Resonant atoms and molecules on the Shastry–Sutherland lattice at filling 1

Each site of the infinite Shastry–Sutherland lattice (a square lattice with orthogonal diagonals in every second square) holds any number of atoms a and molecules b, with n = n_a + 2n_b. A site has 4 square bonds and 1 diagonal bond.
H = −Σ_square K_ij − Σ_diagonal K_ij + Σ u_i, with K_ij = a_i†a_j + ½b_i†b_j + h.c. and u = (5/2)n(n − 1) − (5/4)(b†a² + h.c.).
Bound e, the lowest energy per site at mean density ⟨n⟩ = 1.

Bounds and percentage ranges are rounded outwards (lower ends down, upper ends up). Gaps and other percentages come from the printed numbers.

Anderson's bound writes H as a sum of overlapping cluster Hamiltonians h, each at least its lowest level. A chemical potential handles the density: replacing u by v = u + n shifts e by 1. Each h conserves N = Σ n, so small N can be diagonalized (levels at or near the minimum are rounded down, to certified floors). For the tail of large N, h is bounded by a sum of one-site floors, since ±K_ij ≤ n_i + n_j, and b†a² + h.c. ≤ 4n_b + ¼n_a(n_a − 1) gives u ≥ −(75/16)n + (35/16)n².
A square bond has h = −K₁₂ + 0.2(v₁ + v₂). On |b, 0⟩, |a, a⟩, |a², 0⟩ (symmetrized) it is [0.9, 0, −¼√2; 0, 0.4, −2; −¼√2, −2, 1.4]. For N = 0…7 the lowest levels are 0, −0.8, −1.1845, −1.126, −0.619, 0.347, 1.774, 3.669. For whole n the floor is 0.4375n² − 1.7375n ≥ 2n − 7.95 on each end, so h ≥ 2N − 15.9, which is at least 0.1 from N = 8 on.
A diagonal bond has the same h as a square bond.
So e ≥ −1 + 2 × (−1.1845) + 1/2 × (−1.1845) ≥ −3.962.

Trial states bound e from above. The best Gutzwiller product of one-site states that was found has probabilities P(0), P(1), … ≈ 0.269, 0.496, 0.204, 0.029, 0.002, <0.001, … with |⟨a⟩| = 0.95 and |⟨b⟩| = 0.08. From its unrounded amplitudes, on-site energy 1.3502 and hopping −4.5728 give e ≤ −3.222. Products of clusters of 2 sites, holding all the diagonal bonds, give −3.231. Those of 3 sites, holding 1/3 of the square bonds and 2/3 of the diagonal bonds, give −3.243.

In the table, a cluster's bonds first have equal weights within a class, each with its share of its ends. Then each u, n and bond gets its own weight. The chemical potential is optimized for every entry. Sectors up to the listed N (lower for a row's smaller clusters) are certified one by one, on symmetric states, which hold the lowest level by Perron–Frobenius. Gaps from the reweighted bounds to −3.243 are relative to T = 4.57, the size of the hopping energy in the cluster product.
clusters | sites | N ≤ | states in the largest sector | e ≥ (equal) | e ≥ (reweighted) | gap | seconds
bonds | 2, 2 | 18 | 195 | −3.962 | −3.962 | 16% | 0.5
pairs of adjacent bonds of one class + diagonal bonds | 3, 2 | 13 | 844 | −3.752 | −3.738 | 11% | 0.6
triangles | 3 | 13 | 844 | −3.690 | −3.689 | 9.8% | 0.5
4-rings + diagonal bonds | 4, 2 | 16 | 3936 | −3.658 | −3.644 | 8.8% | 1
two triangles on one bond | 4 | 16 | 7843 | −3.569 | −3.567 | 7.1% | 2

For the two triangles on one bond, leaving the weights of n or of u unoptimized gives −3.567 or −3.569. With all weights free, also making equivalent sites agree on every P(n) up to n = 4 gives −3.566. At the reweighted optimum (−3.567) the 4-site cluster has N = 4, and P(n) ≈ 0.239, 0.540, 0.203, 0.018, <0.001, … on a site of degree 3, against 0.266, 0.500, 0.204, 0.028, 0.002, <0.001, … in the cluster product. Thus −3.566 ≤ e ≤ −3.243, and the Gutzwiller bound is too high by 0.45% to 7.6% of T.

With the hopping scaled by s, using reweighted two triangles on one bond:
s | e ≥ | Gutzwiller e ≤
1/4 | −0.370 | −0.182
1/2 | −1.309 | −1.050
3/4 | −2.410 | −2.101
5/4 | −4.753 | −4.380
3/2 | −5.956 | −5.561
2 | −8.391 | −7.962
As e is concave in s, the true hopping energy at s = 1 is at least (−8.391 + 3.243)/1 = −5.148 and at most (−3.243 + 1.309)/0.5 = −3.868.